Counting the levels of an electron and the charges 5 and −4 under −0.5 at R = 3

An electron in ℝ³ has H = −½Δ − 5/r_A + 4/r_B in atomic units, with A and B fixed 3 apart. How many states, not counting spin, lie below E = −0.5?

Intervals for energies are rounded outwards (lower ends down, upper ends up). The percentage comes from the printed numbers.

The united atom, of charge 1, has n < 1 there, or 0 states. Separate atoms, each shifted by the other charge over R, have 1 + 4 = 5 on A under −11/6. The classical phase space holds 7.28. None of this is a proof.

With ξ = (r_A+r_B)/3, η = (r_B−r_A)/3 and axial angular momentum ±m, 2r_Ar_B(H + 0.5) splits into
X = −∂(ξ²−1)∂ + m²/(ξ²−1) + 2.25(ξ²−1) − 3ξ and Y = −∂(1−η²)∂ + m²/(1−η²) + 2.25(1−η²) − 27η.
Its positive prefactor keeps the number of negative directions, so each pair of eigenvalues with αᵢ + βⱼ < 0 is one level under −0.5, whose united-atom name has l = j+m and n = i+l+1. On Laguerre and Legendre series X and Y are diagonal plus squares. Dropping all squares gives αᵢ ≥ 3(2i+m+1) − m²/4 − 3 and βⱼ ≥ l(l+1) − 27. Keeping the squares among the first N and L coefficients raises these floors, and setting the other coefficients to zero gives ceilings. That brackets the number of levels at each m:
N | L | m=0 | m=1 | m≥2 | states | time
0 | 0 | 0–19 | 0–12 | 0–9 | 0–61 | 1 ms
2 | 3 | 2–10 | 1–4 | 0–1 | 4–20 | 4 ms
3 | 5 | 3–6 | 1–2 | 0 | 5–10 | 3 ms
4 | 7 | 4 | 1 | 0 | 6 | 4 ms

Here are the eigenvalues, each certified to a unit in its last place, and the last β with which each α has a negative sum. All of them grow with m, so the first empty m ends the list.
m = 0: α = 0.000, 7.634, 17.742, 29.814, …; β = −19.642, −5.276, 7.432, …. 0.000 pairs up to −5.276 (1sσ, 2pσ); 7.634 pairs up to −19.642 (2sσ); 17.742 pairs up to −19.642 (3sσ).
m = 1: α = 3.00, 12.03, …; β = −11.83, 1.82, …. 3.00 pairs up to −11.83 (2pπ).
m = 2: α = 6.0, …; β = −3.4, …. No sum is negative.
That makes exactly 4 + 2×(1) = 6 states.

Compared with the united atom, 1sσ, 2pσ, 2sσ, 2pπ and 3sσ have sunk below −0.5. The last level in is 3sσ, in [−0.599, −0.598], and the first out is 3pπ, in [−0.489, −0.488]. Phase space was 21% too high.

At R = 6, X's last terms become 9(ξ²−1) − 6ξ, and Y's 9(1−η²) − 54η.
m = 0: α = 0.000, 13.769, 30.465, 49.586, …; β = −42.631, −20.448, −0.200, 17.941, …. 0.000 pairs up to −0.200 (1sσ to 3dσ); 13.769 pairs up to −20.448 (2sσ, 3pσ); 30.465 pairs up to −42.631 (3sσ).
m = 1: α = 6.0, 21.4, 39.3, …; β = −30.9, −9.6, 9.7, …. 6.0 pairs up to −9.6 (2pπ, 3dπ); 21.4 pairs up to −30.9 (3pπ).
m = 2: α = 12.0, 28.8, …; β = −18.6, 1.8, …. 12.0 pairs up to −18.6 (3dδ).
m = 3: α = 18.0, …; β = −5.8, …. No sum is negative.
That makes exactly 6 + 2×(3 + 1) = 14 states. From R = 3, the list gains 3dδ, 3dπ, 3dσ, 3pπ and 3pσ.

At R = 12, X's last terms become 36(ξ²−1) − 12ξ, and Y's 36(1−η²) − 108η.
m = 0: α = 0.000, 25.865, 55.043, 87.112, 121.795, …; β = −89.732, −54.059, −20.793, 9.886, …. 0.000 pairs up to −20.793 (1sσ to 3dσ); 25.865 pairs up to −54.059 (2sσ, 3pσ); 55.043 pairs up to −89.732 (3sσ); 87.112 pairs up to −89.732 (4sσ).
m = 1: α = 12.0, 39.6, 70.3, 103.7, …; β = −71.2, −36.7, −4.6, …. 12.0 pairs up to −36.7 (2pπ, 3dπ); 39.6 pairs up to −71.2 (3pπ); 70.3 pairs up to −71.2 (4pπ).
m = 2: α = 24.0, 53.3, …; β = −52.2, −18.9, …. 24.0 pairs up to −52.2 (3dδ).
m = 3: α = 36.0, …; β = −32.9, …. No sum is negative.
That makes exactly 7 + 2×(4 + 1) = 17 states. From R = 3, the list gains 3dδ, 3dπ, 3dσ, 3pπ, 3pσ, 4pπ and 4sσ.